The mixture A₄B₂ in a three-dimensional trap, with Coulomb forces

Four bosons A of mass 1 and two bosons B of mass 2 move in ℝ³, each with p²/2m + ½mx² (ħ = ω = 1). A pair at distance r has V = 0.5/r for AA, V = 1/r for AB and V = 2/r for BB. E is the ground-state energy.

Bounds, including those on the pairs' levels, are rounded outwards (lower ones down, upper ones up). The gap and its percentage come from the printed numbers.

The total mass is 4 + 4 = 8. Post's identity makes H − 3/2 a sum of pair terms ½wp² + ½kr² + V, with k = mm′/8 and w = (m + m′)²/(8mm′). Bazley's projection certifies their levels.
pair | number | k | w | √(wk) | first order | level ≥
AA | 6 | 1/8 | 1/2 | 0.2500 | 0.3750 + 0.3989 | 0.7142
AB | 8 | 1/4 | 9/16 | 0.3750 | 0.5625 + 0.9213 | 1.2961
BB | 1 | 1/2 | 1/2 | 0.5000 | 0.7500 + 2.2568 | 2.3446
So E ≥ 1.5 + 6 × 0.7142 + 8 × 1.2961 + 2.3446 = 18.4986.

The internal kinetic energy of A₄ and B₂ can be reshared, since any normalized mix of pᵢ − P/N, pⱼ − P′/N′ and two species' relative momentum is conjugate to r, with P and P′ their total momenta. A share s from N bosons of total mass M gives like pairs w = 4s/M, and n unlike pairs √w = Σ√(s(N − 1)²/Mn) + √((M + M′)²/8MM′n). A gives 0.54 (was 1/2) to AA and 0.46 (was 1/2) to AB; B gives 0.53 (was 1/2) to AB and 0.47 (was 1/2) to BB (0.51 s to optimize).
pair | w, rounded down | √(wk) | first order | level ≥
AA | 0.54 × 1 ≥ 0.54000 | 0.2598 | 0.3897 + 0.3913 | 0.7250
AB | [√(0.46 × 9/32) + √(0.53 × 1/32) + √(1/16)]² ≥ 0.54520 | 0.3692 | 0.5538 + 0.9285 | 1.2902
BB | 0.47 × 1 ≥ 0.47000 | 0.4848 | 0.7272 + 2.2919 | 2.3300
Now E ≥ 1.5 + 6 × 0.7250 + 8 × 1.2902 + 2.3300 = 18.5016.

From above take exp(−½Σar²), with a = 0.087 for AA, 0.14 for AB and 0.17 for BB. A pair has ⟨r²⟩ = (3/2)R and ⟨1/r⟩ = 2/√(πR), where R is its resistance in a network of conductances a. Modes within A have stiffness 4 × 0.087 + 2 × 0.14 = 0.628 and within B have stiffness 4 × 0.14 + 2 × 0.17 = 0.9. Energies are rounded up.
pair | R | (3/4)a(1/m + 1/m′) | (3/4)kR | ⟨V⟩ | all such pairs
AA | 2/0.628 ≈ 3.185 | 0.1305 | 0.2986 | 0.3162 | 4.4718
AB | (3/4)/0.628 + (1/2)/0.9 + 1/1.120 ≈ 2.6427 | 0.1575 | 0.4956 | 0.6942 | 10.7784
BB | 2/0.9 ≈ 2.2222 | 0.1275 | 0.8334 | 1.5139 | 2.4748
With the centre of mass, E ≤ 19.2250.

So 18.5016 ≤ E ≤ 19.2250. The gap 0.7234 is 8.1% of the trial state's Σ|⟨V⟩| = 8.96, and resharing gained little. Gaussians of the unrounded widths overshoot the reshared levels by totals of 0.1018 for AA, 0.4347 for AB and 0.1759 for BB, leaving 0.0110 for the trial state's extra kinetic energy and rounding.

Scaling every V gives:
V for AB | A's share to AB | Post | reshared | upper
0.2/r | 0.48 | 11.262 | 11.263 | 11.311
4/r | 0.49 | 36.915 | 36.915 | 41.044